A rational local energy for a Morse-like well

(a) A particle on the line has H = −d²/dx² + V with V = 9e^(−4x) − 4e^(−x) (ħ²/2m = 1). E₀ is its lowest energy. Bound E₀ by Barta's inequality, with a polynomial factor in the positive function, and by a trial state.
(b) As in (a), with V = 9e^(−4x) − 10e^(−x).

Bounds are rounded outwards (lower ones down, upper ones up). Gaps and percentages come from the rounded numbers as printed.

(a) Put y = e^(−x) > 0, so that y′ = −y and V = 9y⁴ − 4y.

If ψ > 0 and U = Hψ/ψ, the energy of any gψ is ∫ψ²(g′² + Ug²), so E₀ ≥ inf U.

Take ψ = φ = y^(2/3) e^(−5y/2). Then
  ψ′/φ = 5y/2 − 2/3
  ψ″/φ = 25y²/4 − 35y/6 + 4/9
  U = 9y⁴ − 25y²/4 + 11y/6 − 4/9
  U + 13/24 = 9y⁴ − 25y²/4 + 11y/6 + 7/72 = (y − 1/2)²(9y² + 80y/9 + 7/18) + y³/9 ≥ 0
so E₀ ≥ −13/24 > −0.542.

Take ψ = (1 + 3y)φ with φ = √y·e^(−7y/2). Then
  ψ′/φ = 21y²/2 − y − 1/2
  ψ″/φ = 147y³/4 − 119y²/4 − y/4 + 1/4
  U = (27y⁵ + 9y⁴ − 147y³/4 + 71y²/4 − 15y/4 − 1/4)/(1 + 3y)
  (3y + 1)(U + 3/8) = 27y⁵ + 9y⁴ − 147y³/4 + 71y²/4 − 21y/8 + 1/8 = (y − 1/2)²[(y − 1/8)²(27y + 15975/608) + (9409/608)(y − 59/776)²] + y⁴ ≥ 0
so E₀ ≥ −3/8 = −0.375.

Take ψ = (1 + 49y/20 + 24y²/5)φ with φ = y^(11/20) e^(−24y/5). Then
  ψ′/φ = 576y³/25 − 12y²/25 + 401y/400 − 11/20
  ψ″/φ = 13824y⁴/125 − 10512y³/125 + 1509y²/250 − 33551y/8000 + 121/400
  U = (216y⁶/5 + 441y⁵/20 − 12699y⁴/125 + 8112y³/125 − 3959y²/250 + 1551y/8000 − 121/400)/(1 + 49y/20 + 24y²/5)
  (96y² + 49y + 20)(U + 8/25) = 864y⁶ + 441y⁵ − 50796y⁴/25 + 32448y³/25 − 286y² + 7823y/400 + 7/20 = (y − 7/12)²[(y − 1/5)²(864y² + 87327y/49 + 180/7) + 3042y³/245 + 8457y²/490] + 51467y³/19600 + 797y²/2400 ≥ 0
so E₀ ≥ −8/25 = −0.32.

Upper bound. The mean energy of any trial state is at least E₀. Take ψ = φ = y^(2/3) e^(−10y/3), so that ψ′/φ = 10y/3 − 2/3. Averaging over the normalized φ², ⟨yⁿ⁺¹⟩/⟨yⁿ⟩ = (3n + 4)/20, so ⟨y⟩ = 1/5, ⟨y²⟩ = 7/100 and ⟨y⁴⟩ = 91/4000. Then
  kinetic = ⟨100y²/9 − 40y/9 + 4/9⟩ = 7/9 − 8/9 + 4/9 = 1/3
  potential = ⟨9y⁴ − 4y⟩ = 819/4000 − 4/5 = −2381/4000
and E₀ ≤ 1/3 − 2381/4000 = −3143/12000 < −0.261.

A more flexible state does better. Take ψ = (1 + 9y/2)φ with φ = √y·e^(−9y/2), so that ψ′/φ = 81y²/4 − 9y/4 − 1/2. Averaging over the normalized φ², ⟨yⁿ⁺¹⟩/⟨yⁿ⟩ = (n + 1)/9, so ⟨y⟩ = 1/9, ⟨y²⟩ = 2/81, ⟨y³⟩ = 2/243, ⟨y⁴⟩ = 8/2187, ⟨y⁵⟩ = 40/19683 and ⟨y⁶⟩ = 80/59049. Then
  norm = ⟨81y²/4 + 9y + 1⟩ = 1/2 + 1 + 1 = 5/2
  kinetic = ⟨6561y⁴/16 − 729y³/8 − 243y²/16 + 9y/4 + 1/4⟩ = 3/2 − 3/4 − 3/8 + 1/4 + 1/4 = 7/8
  potential = ⟨729y⁶/4 + 81y⁵ + 9y⁴ − 81y³ − 36y² − 4y⟩ = 20/81 + 40/243 + 8/243 − 2/3 − 8/9 − 4/9 = −14/9
and E₀ ≤ (7/8 − 14/9)/(5/2) = −49/180 < −0.272.

So −0.320 ≤ E₀ ≤ −0.272, a gap of 17% of the binding energy. Numerically (uncertified) E₀ ≈ −0.2789. On the same scale the lower bounds −0.542, −0.375 and −0.320 miss it by 94%, 34% and 15%, and the upper bounds −0.261 and −0.272 by 6.4% and 2.5%.

(b) Put y = e^(−x) > 0, so that y′ = −y and V = 9y⁴ − 10y.

Take ψ = φ = y^(5/3) e^(−10y/3). Then
  ψ′/φ = 10y/3 − 5/3
  ψ″/φ = 100y²/9 − 130y/9 + 25/9
  U = 9y⁴ − 100y²/9 + 40y/9 − 25/9
  U + 3 = 9y⁴ − 100y²/9 + 40y/9 + 2/9 = y(y − 2/3)²(9y + 12) + (8/9)(y − 1/2)² ≥ 0
so E₀ ≥ −3.

Take ψ = (1 + 5y)φ with φ = y^(7/5) e^(−21y/5). Then
  ψ′/φ = 21y² − 39y/5 − 7/5
  ψ″/φ = 441y³/5 − 2604y²/25 + 321y/25 + 49/25
  U = (45y⁵ + 9y⁴ − 441y³/5 + 1354y²/25 − 571y/25 − 49/25)/(1 + 5y)
  (5y + 1)(U + 67/25) = 45y⁵ + 9y⁴ − 441y³/5 + 1354y²/25 − 236y/25 + 18/25 = (y − 2/3)²[(8281/200)(y − 18/91)² + 45y³ + 5519y²/200] + 9y³/50 + y²/30 ≥ 0
so E₀ ≥ −67/25 = −2.68.

Upper bound. Take ψ = φ = y² e^(−9y/2), so that ψ′/φ = 9y/2 − 2. Averaging over the normalized φ², ⟨yⁿ⁺¹⟩/⟨yⁿ⟩ = (n + 4)/9, so ⟨y⟩ = 4/9, ⟨y²⟩ = 20/81 and ⟨y⁴⟩ = 280/2187. Then
  kinetic = ⟨81y²/4 − 18y + 4⟩ = 5 − 8 + 4 = 1
  potential = ⟨9y⁴ − 10y⟩ = 280/243 − 40/9 = −800/243
and E₀ ≤ 1 − 800/243 = −557/243 < −2.29.

A more flexible state does better. Take ψ = (1 − y/2)φ with φ = y² e^(−15y/4), so that ψ′/φ = −15y²/8 + 21y/4 − 2. Averaging over the normalized φ², ⟨yⁿ⁺¹⟩/⟨yⁿ⟩ = 2(n + 4)/15, so ⟨y⟩ = 8/15, ⟨y²⟩ = 16/45, ⟨y³⟩ = 64/225, ⟨y⁴⟩ = 896/3375, ⟨y⁵⟩ = 14336/50625 and ⟨y⁶⟩ = 28672/84375. Then
  norm = ⟨y²/4 − y + 1⟩ = 4/45 − 8/15 + 1 = 5/9
  kinetic = ⟨225y⁴/64 − 315y³/16 + 561y²/16 − 21y + 4⟩ = 14/15 − 28/5 + 187/15 − 56/5 + 4 = 3/5
  potential = ⟨9y⁶/4 − 9y⁵ + 9y⁴ − 5y³/2 + 10y² − 10y⟩ = 7168/9375 − 14336/5625 + 896/375 − 32/45 + 32/9 − 16/3 = −52976/28125
and E₀ ≤ (3/5 − 52976/28125)/(5/9) < −2.31.

So −2.68 ≤ E₀ ≤ −2.31, a gap of 16% of the binding energy. Numerically (uncertified) E₀ ≈ −2.326. On the same scale the lower bounds −3.00 and −2.68 miss it by 29% and 15%, and the upper bounds −2.29 and −2.31 by 1.5% and 0.69%.